Two-dimensional H in a harmonic well, odd in z: finding a lower bound with a short, complete proof

An electron moves in the xz plane at distance r from a charge 1 fixed at the origin, and at distance ρ from the z axis. A harmonic trap centred on the origin has frequency 0.25 along z and 0 across. E is the lowest level that is odd in z. In atomic units
  H = −∇²/2 + V, with V = z²/32 − 1/r.
A large variational calculation gives a computed E, which guides the searches but is not used in the proofs. The task is to prove a lower bound without a basis set, and to find an upper bound.

The configurations are 0 ≤ ρ ≤ r, and V = −1/r + r²/32 − ρ²/32. The lowest state is unique and has no nodes beyond those that its symmetry forces, so it is χ times a function of r and ρ², where χ = z. As ∇²χ = 0, ∇²(χf) = χΔf, where Δf = ∇²f + 2∇χ·∇f/χ. Then, off the axis,
  |∇r|² = 1, |∇ρ|² = 1, ∇r·∇ρ = ρ/r, Δr = 3/r, Δρ = 0.

The local energy of φ = χ exp(−S) is
  W = Hφ/φ = V + ΔS/2 − |∇S|²/2.
For any state ψ of this form, integration by parts gives ⟨ψ|H − W|ψ⟩ = ∫|∇ψ − ψ∇φ/φ|²/2 ≥ 0, so E ≥ inf W (Barta's inequality). Here S must be finite inside the region. It may have cusps, but no kink across a line, which would add a delta function to W. To be checked by hand, the proof must be short, so allow at most 20 terms in the numerator of W minus a constant, as one fraction in r and ρ. Limits are for ε → 0⁺. Proved bounds are rounded outwards, the window comes from the printed bounds, and its percentage is rounded up.

A beam search adds simple terms to S one at a time, within that limit, with constants sized from the variational calculation. At each step it keeps up to three forms of S, judged by their gap to the computed E and the length of the numerator, and in all it tries about 80. The steps below retrace the start of the winning form, and show in hindsight that all but the last fall short of the final bound. Each new term is compared with others that are picked afterwards, from those that do clearly worse, or from the best few of those that are too long for the search.

Start with S = αr, for which
  W = (3α − 2)/(2r) − α²/2 + r²/32 − ρ²/32.
A search over simple configurations finds a few that bound inf W from above.
  At r = 1/ε, ρ = 1/ε (far away, perpendicular to the axis), W tends to W₁ = −α²/2.
  At r = 1, ρ = 1 (perpendicular to the axis), W is W₂ = −α²/2 + 3α/2 − 1.
So inf W ≤ W₁/2 + W₂/2 = −α²/2 + 3α/4 − 1/2 = −7/32 − (4α − 3)²/32. Whatever the coefficients, that is at most −0.21.

Some candidates for a term βf, with all the coefficients optimized (computed):
  f | terms in the numerator | best β | inf W
  r/(3 + ρ²) | 19 | 0.42 | −0.196
  ρ⁶/r⁵ | 9 | −0.051 | −0.218
  ρ²/(5 + r) | 16 | −0.27 | −0.153
  ρ²/r | 7 | −0.066 | −0.217
  (r² − ρ²)²/(5 + r)² | 28 | no gain (meaning under about 1% of what is left to gain)
Another candidate within the limit, r(r² − ρ²)/(1 + r), does better at this step. But the winning form has f = ρ²/(5 + r), for which Δf = 2/(5 + r) − 7ρ²/(r(5 + r)²) + 2ρ²/(5 + r)³, so that S = αr + βρ²/(5 + r).
The winning form has two more terms, r(r² − ρ²)/(5 + r) and (r² − ρ²)/(5 + r), which raise inf W to about −0.0757 (computed). But no short proof is found beyond this step, so stop here.
This step's optimum has α ≈ 0.827 and β ≈ −0.273. To leave room to round the coefficients, aim for E ≥ −0.16. No short proof of that is found, so settle for E ≥ −0.18. The best bound proved along the way is E ≥ −0.16, with S = 4r/5 − ρ²/(4(5 + r)), but its proof is not short enough to check by hand.

Round the coefficients to fractions one at a time, optimizing the rest again. Repeat with larger denominators, and keep the shortest proof found. With S = 4r/5 − ρ²/(5(5 + r)),
  ∂S/∂r = 4/5 + ρ²/(5(5 + r)²) = (100 + 40r + 4r² + ρ²)/(5(5 + r)²)
  ∂S/∂ρ = −2ρ/(5(5 + r))
  ΔS = 12/(5r) − 2/(5(5 + r)) + 7ρ²/(5r(5 + r)²) − 2ρ²/(5(5 + r)³)
Multiply W + 0.18 by D = 800r(5 + r)⁴, which is positive, one part at a time:
  D(V + 0.18) = −500000 − 310000r − 48000r² + 21225r³ − 15625rρ² + 14580r⁴ − 12500r²ρ² + 3894r⁵ − 3750r³ρ² + 500r⁶ − 500r⁴ρ² + 25r⁷ − 25r⁵ρ²
  DΔS/2 = 600000 + 460000r + 132000r² + 14000ρ² + 16800r³ + 4800rρ² + 800r⁴ + 400r²ρ²
  D|∇S|²/2 = 16r(100 + 40r + 4r² + ρ²)² − 64ρ²(100 + 40r + 4r² + ρ²)(5 + r) + 64rρ²(5 + r)²
    = 160000r + 128000r² − 32000ρ² + 38400r³ − 14400rρ² + 5120r⁴ − 1920r²ρ² − 320ρ⁴ + 256r⁵ − 64r³ρ² − 48rρ⁴
  N = D(W + 0.18) = 100000 − 10000r − 44000r² + 46000ρ² − 375r³ + 3575rρ² + 10260r⁴ − 10180r²ρ² + 320ρ⁴ + 3638r⁵ − 3686r³ρ² + 48rρ⁴ + 500r⁶ − 500r⁴ρ² + 25r⁷ − 25r⁵ρ²
Take out squares, and factors that can't be negative in any configuration:
  N = 140(5 − 3r² + 3ρ²)²(8 + r) + 80(4 − r)²(55 + 13r) + 540r(3 − 2r)² + (625r + 9760ρ² + 2378r³ + 1212rρ² + 500r⁴ + 25r⁵)(r² − ρ²) + 1600 + 200r + 12400ρ² + 180r⁴ + 220r²ρ²
In the final forms, every term is a product of squares and of factors that are nonnegative in the allowed ranges, so W ≥ −0.18 everywhere, and E ≥ −0.18.

For an upper bound, try ψ = χP exp(−S), with S = αr and P a polynomial. With the parameters optimized (computed), a constant polynomial gives −0.052.
For one more term in it, eight candidates are tried. The best, and a few of those that do clearly worse, would give:
  ρ²: −0.055
  r⁴: −0.057
  r: −0.063
  r² − ρ²: −0.065
  r³: −0.059
Keep r² − ρ².

Take S = 4r/5 and P = 37 − (r² − ρ²). By the variational principle E ≤ ⟨WP² + |∇P|²/2⟩/⟨P²⟩, where ⟨X⟩ is the mean of X with weight |χ|² exp(−2S). Here
  W = V + ΔS/2 − |∇S|²/2 = 1/(5r) − 8/25 + r²/32 − ρ²/32
  P² = 1369 − 74r² + 74ρ² + r⁴ − 2r²ρ² + ρ⁴
  |∇P|²/2 = 2r² − 2ρ²
Averaged over directions with weight |χ|², ρ² → r²/4, ρ⁴ → r⁴/8 and ρ⁶ → 5r⁶/64. The radial integral has the weight r³, with r from 0 to ∞. Every integrand is then a polynomial times an exponential, and ∫rⁿ exp(−kr) = n!/kⁿ⁺¹.
With the exact means, ⟨P²⟩ ≈ 1016 and ⟨WP² + |∇P|²/2⟩ ≈ −64.28, which proves E ≤ −0.063.

Together, −0.18 ≤ E ≤ −0.063, a window of 0.117. The continuum for this symmetry starts at 0.375, so the state is bound, and the window is at most 27% of its binding energy.